The second gap of the optical superlattice 6 cos 2x − 8 cos 4x

An atom on the infinite line has H = −d²/dx² + V with V = 6 cos 2x − 8 cos 4x, of period π, in recoil units. Bound the gap between bands 2 and 3.

Bounds are rounded outwards (lower ones down, upper ones up). Percentages, and bounds on the gap for this V, come from the printed numbers.

V is even, so by Floquet theory gap n lies between the levels aₙ and bₙ that grow out of cos nx and sin nx. Here they are a₂ and b₂, of period π. Adding the amplitudes gives V ≥ v = −14.

a₂ is the second level among 1, cos 2x, cos 4x, …, where
V × 1 = 6 cos 2x − 8 cos 4x
V cos 2x = 3 − 4 cos 2x + 3 cos 4x − 4 cos 6x
V cos 4x = −4 + 3 cos 2x + 3 cos 6x − 4 cos 8x
V cos 6x = −4 cos 2x + 3 cos 4x + 3 cos 8x − 4 cos 10x
Twice the mean of f(H − E)g, for f and g up to cos 6x, is the matrix

  [−2E, 6, −8, 0]
  [6, −E, 3, −4]
  [−8, 3, 16 − E, 3]
  [0, −4, 3, 36 − E]

At E = 3.808 its pivots in Gaussian elimination (exact in sign) are −7.62, 0.919, 8.73 and −0.0514. As two are negative, min–max gives a₂ < 3.808. On the omitted waves H − E ≥ q² + v − E, where q ≥ 8 is the wave number. So the Schur complement is at least the matrix minus Σ uuᵀ/(q² + v − E), with u each wave's column of couplings. For the lower bound take E = 3.805:

omitted | u | denominator
cos 8x | (0, 0, −4, 3) | 64 − 14 − 3.805 = 46.195
cos 10x | (0, 0, 0, −4) | 100 − 14 − 3.805 = 82.195

The entries that change are
(3, 3): 12.195 − 16/46.195 ≈ 11.8486
(3, 4): 3 + 12/46.195 ≈ 3.2598
(4, 4): 32.195 − 9/46.195 − 16/82.195 ≈ 31.8055

The pivots become −7.61, 0.926, 8.44 and 0.0963. As only one is negative, a₂ ≥ 3.805.

b₂ is the lowest level among sin 2x, sin 4x, sin 6x, …, where
V sin 2x = 4 sin 2x + 3 sin 4x − 4 sin 6x
V sin 4x = 3 sin 2x + 3 sin 6x − 4 sin 8x
V sin 6x = −4 sin 2x + 3 sin 4x + 3 sin 8x − 4 sin 10x
V sin 8x = −4 sin 4x + 3 sin 6x + 3 sin 10x − 4 sin 12x
Up to sin 8x the matrix is

  [8 − E, 3, −4, 0]
  [3, 16 − E, 3, −4]
  [−4, 3, 36 − E, 3]
  [0, −4, 3, 64 − E]

At E = 6.18 its pivots are 1.82, 4.87, 2.15 and −0.437. As one is negative, b₂ < 6.18. For the lower bound take E = 6.172:

omitted | u | denominator
sin 10x | (0, 0, −4, 3) | 100 − 14 − 6.172 = 79.828
sin 12x | (0, 0, 0, −4) | 144 − 14 − 6.172 = 123.828

The entries that change are
(3, 3): 29.828 − 16/79.828 ≈ 29.62757
(3, 4): 3 + 12/79.828 ≈ 3.15032
(4, 4): 57.828 − 9/79.828 − 16/123.828 ≈ 57.58605

The pivots become 1.83, 4.90, 2.22 and 0.373. As none is negative, b₂ ≥ 6.172.

So 2.364 ≤ b₂ − a₂ ≤ 2.375. With other numbers of waves in each sector:

waves | a₂ | b₂ | uncertainty/gap | time
2 | [1.9, 4.3] | [5.5, 7.1] | 169% | 3 ms
3 | [3.64, 4.03] | [6.154, 6.239] | 20% | 3 ms
4 | [3.8056, 3.8077] | [6.1724, 6.1796] | 0.39% | 7 ms
5 | [3.8058, 3.8072] | [6.17339, 6.17360] | 0.068% | 2 ms
6 | [3.8060607, 3.8060618] | [6.1734168, 6.1734242] | 0.00036% | 2 ms

The gap therefore lies in [2.3673550, 2.3673635]. Against b₂ ≈ 6.173417 (from a more precise calculation), the upper bound from four waves, 6.179549, is 0.006132 too high and the lower one, 6.172406, is 0.001011 too low. Using the smallest denominator throughout would leave it 0.001088 too low. Aronszajn's projection of V − v on the same waves leaves it 0.000728 too low.

Perturbatively, a₂ − b₂ is about twice the amplitude for scattering from wave number −2 to 2. Keeping only forward steps:
−2 → 0 → 2: 3×3/4 ≈ 2.25
−2 → 2: −4
Twice their sum is about −3.50, which is 1.48 times the true value.

Changing one amplitude:

amplitude of cos 4x | a₂ − b₂
8 | [8.04, 8.05]
0 | [2.76, 2.77]
−4 | [0.323, 0.324]
−8 | [−2.37, −2.36]
−16 | [−7.90, −7.89]
−24 | [−12.8, −12.7]

The change of sign proves that gap 2 closes for some amplitude between −8 and −4.